Stability against breakup of charges (−4, +3, +3, −2) of masses (2, 1.5, 1.5, 1) in a plane

Four point charges move in a continuous plane, with H = Σ pᵢ²/2mᵢ + Σᵢ<ⱼ qᵢqⱼ/rᵢⱼ and ħ = 1. Particles 1 to 4 have charges −4, +3, +3, −2 and masses 2, 1.5, 1.5, 1. E is the bottom of the spectrum, at zero total momentum, with identical particles symmetric in space. Labels such as 12 name groups of particles. Is there a bound state, and by how much?

All bounds are rounded outwards (lower ones down, upper ones up). Percentages come from the printed numbers and, except the first trial function's, are rounded down.

By the HVZ theorem the continuum starts at the lowest breakup into two fragments. A trial energy proves binding only against lower bounds on those. A fragment with no attraction counts as 0, and a pair with attraction −g/r and ν = 1/mᵢ + 1/mⱼ has −2g²/ν. Triples are bounded below by a verified local energy (Barta) or by their pairs. Upper bounds come from Gaussians or from their own breakups. Rounded outwards:
12, 13: g = 12, ν = 7/6, energy [−246.86, −246.85]
24, 34: g = 6, ν = 5/3, energy −43.2
123: [−319.26, −317.34], at least 28% below its pair 12
124, 134: [−247.28, −246.85], not shown to be below its pair 12
234: [−43.27, −43.20], not shown to be below its pair 24

The breakups, up to symmetry, are:
fragments | their charges | energy
123 + 4 | +2, −2 | [−319.26, −317.34]
12 + 34 | −1, +1 | [−290.06, −290.05]
124 + 3 | −3, +3 | [−247.28, −246.85]
234 + 1 | +4, −4 | [−43.27, −43.20]
14 + 23 | −6, +6 | 0
The lowest is 123 + 4. If the lowest breakup has oppositely charged fragments, their 1/r tail binds them. Here every breakup is of that type. So the system is bound whatever a trial function gives.

A first trial function is exp(−Σ aᵢⱼrᵢⱼ²), with a₁₂ = a₁₃ = 89, a₂₄ = a₃₄ = 6.1 and the rest zero. Its kinetic energy is Σaν ≈ (2 × 89 × 7/6 + 2 × 6.1 × 5/3) ≈ 228. Each ⟨1/r⟩ is √(2π/Ω), where Ω is the pair's resistance in a network of conductances aᵢⱼ: Ω₁₂ = Ω₁₃ = 0.01088, Ω₁₄ = 0.08759, Ω₂₃ = 0.02103, Ω₂₄ = Ω₃₄ = 0.08722. The potential energy is −24 × 24.03 + 8 × 8.470 + 9 × 17.29 − 12 × 8.488 ≈ −455. The total, about −227, is 29% short of −319.26.

Sums of such Gaussians, symmetrized and with every aᵢⱼ locally optimized as a random search adds terms, under a growing cap on their widths, give in ball arithmetic the upper bounds U. Margins are relative, and rounded down.
Gaussians | U | margin below −319.26 | below −317.34 (no proof) | seconds
1 | −271 | −15.2% | −14.7% | 0.02
3 | −325 | 1.79% | 2.41% | 0.07
8 | −339 | 6.18% | 6.82% | 0.3
20 | −344.32 | 7.84% | 8.50% | 0.8
60 | −345.38 | 8.18% | 8.83% | 2.2
200 | −345.47 | 8.20% | 8.86% | 9.4

U first passes −319.26 with three Gaussians. The system is bound, by at least 26.2. A separate splitting of H into triples gives E ≥ −369.3, so the binding energy is at most 52.0.

In the last trial state (⟨1/r⟩ is rounded so as to raise the energy, and ⟨r⟩ is uncertified):
pairs | qᵢqⱼ | ⟨1/r⟩ | ⟨r⟩ | ⟨r⟩ of the pair alone
12, 13 | −12 | 32.121 | 0.0687 | 0.0486
14 | +8 | 9.5694 | 0.170 | –
23 | +9 | 15.663 | 0.101 | –
24, 34 | −6 | 11.463 | 0.164 | 0.139